24 free fermions in a polyomino of 13 squares

· · A B ·
C D E F G
H I J K L
M · · · ·

A to M are unit squares. Spinless fermions fill the lowest 24 levels λₙ of the continuum −∇² in their union, which has hard walls. Bound each level and the total energy. Which level is sin πx sin πy?

Bounds are rounded outwards (lower ones down, upper ones up). Gaps and percentages come from the printed bounds.

With area 13, the Li–Yau bound on the sum is 2π×24²/13 ≥ 278.3. Cutting the region into rectangles, and freeing each side that isn't entirely wall, lowers every level. A rectangle's levels are π² times the sum of (half-waves/length)² along x and y:

piece | size | hard on | levels/π²
AB | 2×1 | left, right, top | (1/2)² + (1/2)² = 1/2; 1 + (1/2)² = 5/4; (1/2)² + (3/2)² = 5/2; (3/2)² + (1/2)² = 5/2; too high: 1 + (3/2)² = 13/4
CHM | 1×3 | left, bottom, top | (1/2)² + (1/3)² = 13/36; (1/2)² + (2/3)² = 25/36; (1/2)² + 1 = 5/4; (1/2)² + (4/3)² = 73/36; (3/2)² + (1/3)² = 85/36; too high: (3/2)² + (2/3)² = 97/36
DEFGIJKL | 4×2 | right, bottom | (1/8)² + (1/4)² = 5/64; (3/8)² + (1/4)² = 13/64; (5/8)² + (1/4)² = 29/64; (1/8)² + (3/4)² = 37/64; (3/8)² + (3/4)² = 45/64; (7/8)² + (1/4)² = 53/64; (5/8)² + (3/4)² = 61/64; (7/8)² + (3/4)² = 85/64; (9/8)² + (1/4)² = 85/64; (1/8)² + (5/4)² = 101/64; (3/8)² + (5/4)² = 109/64; (9/8)² + (3/4)² = 117/64; (5/8)² + (5/4)² = 125/64; (11/8)² + (1/4)² = 125/64; (7/8)² + (5/4)² = 149/64; (11/8)² + (3/4)² = 157/64; too high: (13/8)² + (1/4)² = 173/64

Hard partitions raise every level:

piece | size | levels/π²
AB | 2×1 | (1/2)² + 1 = 5/4; 1 + 1 = 2; (3/2)² + 1 = 13/4; too high: (1/2)² + 2² = 17/4
CDEFGHIJKL | 5×2 | (1/5)² + (1/2)² = 29/100; (2/5)² + (1/2)² = 41/100; (3/5)² + (1/2)² = 61/100; (4/5)² + (1/2)² = 89/100; (1/5)² + 1 = 26/25; (2/5)² + 1 = 29/25; 1 + (1/2)² = 5/4; (3/5)² + 1 = 34/25; (4/5)² + 1 = 41/25; (6/5)² + (1/2)² = 169/100; 1 + 1 = 2; (7/5)² + (1/2)² = 221/100; (1/5)² + (3/2)² = 229/100; (2/5)² + (3/2)² = 241/100; (6/5)² + 1 = 61/25; (3/5)² + (3/2)² = 261/100; (8/5)² + (1/2)² = 281/100; (4/5)² + (3/2)² = 289/100; (7/5)² + 1 = 74/25; 1 + (3/2)² = 13/4; too high: (9/5)² + (1/2)² = 349/100
M | 1×1 | 1 + 1 = 2; too high: 1 + 2² = 5

Crouzeix–Raviart levels μₙ on triangles of diameter at most h give 1/λₙ ≤ 1/μₙ + (0.1893h)² (Liu). This proves λ₂₆ ≥ 32, which lets the Lehmann–Goerisch method turn 25 piecewise polynomial Ritz functions into lower bounds. Level by level, there are four lower bounds and two upper ones:

n | ≥ cut | ≥ enclosing 5×4 box | ≥ Liu | ≥ Lehmann | ≤ Ritz | ≤ partitioned
1 | 0.77 | 1.01 | 2.19 | 2.20201 | 2.20202 | 2.87
2 | 2.00 | 2.19 | 3.71 | 3.72896 | 3.72898 | 4.05
3 | 3.56 | 2.86 | 5.36 | 5.37835 | 5.37836 | 6.03
4 | 4.47 | 4.04 | 6.18 | 6.20348 | 6.20349 | 8.79
5 | 4.93 | 4.16 | 8.48 | 8.52419 | 8.52421 | 10.27
6 | 5.70 | 5.94 | 10.08 | 10.15209 | 10.15211 | 11.45
7 | 6.85 | 6.02 | 10.41 | 10.48481 | 10.48484 | 12.34
8 | 6.93 | 6.93 | 11.03 | 11.10151 | 11.10152 | 12.34
9 | 8.17 | 7.13 | 12.54 | 12.61077 | 12.61079 | 13.43
10 | 9.40 | 8.78 | 13.89 | 13.97993 | 13.97995 | 16.19
11 | 12.33 | 9.10 | 14.87 | 14.96198 | 14.96200 | 16.68
12 | 12.33 | 10.26 | 16.45 | 16.57280 | 16.57283 | 19.74
13 | 13.10 | 10.48 | 16.58 | 16.68973 | 16.68975 | 19.74
14 | 13.10 | 11.44 | 19.04 | 19.23370 | 19.23375 | 19.74
15 | 15.57 | 11.86 | 19.60 | 19.73920 | 19.73921 | 21.82
16 | 16.80 | 12.33 | 21.26 | 21.47301 | 21.47308 | 22.61
17 | 18.04 | 13.42 | 22.26 | 22.48155 | 22.48166 | 23.79
18 | 19.27 | 14.82 | 22.39 | 22.65488 | 22.65499 | 24.09
19 | 19.27 | 15.42 | 23.67 | 23.94165 | 23.94184 | 25.76
20 | 20.01 | 15.81 | 25.59 | 25.87382 | 25.87422 | 27.74
21 | 22.97 | 16.18 | 26.64 | 26.93461 | 26.93509 | 28.53
22 | 23.30 | 16.67 | 27.05 | 27.39188 | 27.39225 | 29.22
23 | 24.21 | 17.00 | 28.36 | 28.69028 | 28.69136 | 32.08
24 | 24.67 | 18.97 | 29.42 | 29.75569 | 29.75828 | 32.08

Below, bracketing sums the cut and partitioned columns, and the finer Liu row and the last row sum theirs. The other rows are separate runs. Rows with a polynomial degree use Lehmann–Goerisch and Ritz, on meshes that are plain or graded towards the re-entrant corners. Liu's totals are compared with the last upper bound.

method | size | total ≥ | total ≤ | gap/upper | time
bracketing | 3 and 3 pieces | 307 | 442 | 31% | –
Liu, h = 0.35 | 588 edges | 351.6 | – | 12% | 0.1 s
Liu, h = 0.088 | 9840 edges | 397.0 | – | 0.94% | 1.6 s
degree 2 | 173 functions | no bound, as Ritz value 25 is 32.13 | 418.0 | – | 10 ms
degree 3 | 415 functions | 394.9 | 401.9 | 1.7% | 30 ms
degree 3, graded | 721 functions | 396.9 | 401.5 | 1.1% | 50 ms
degree 5, graded | 2951 functions | 400.7608 | 400.7666 | 0.0014% | 0.2 s

The function sin πx sin πy vanishes on every grid line, so 2π² = 19.739… is an exact level. Only the enclosure of λ₁₅ contains it, so it is that level, and simple. It has 13 nodal domains, where Courant's theorem allows 15.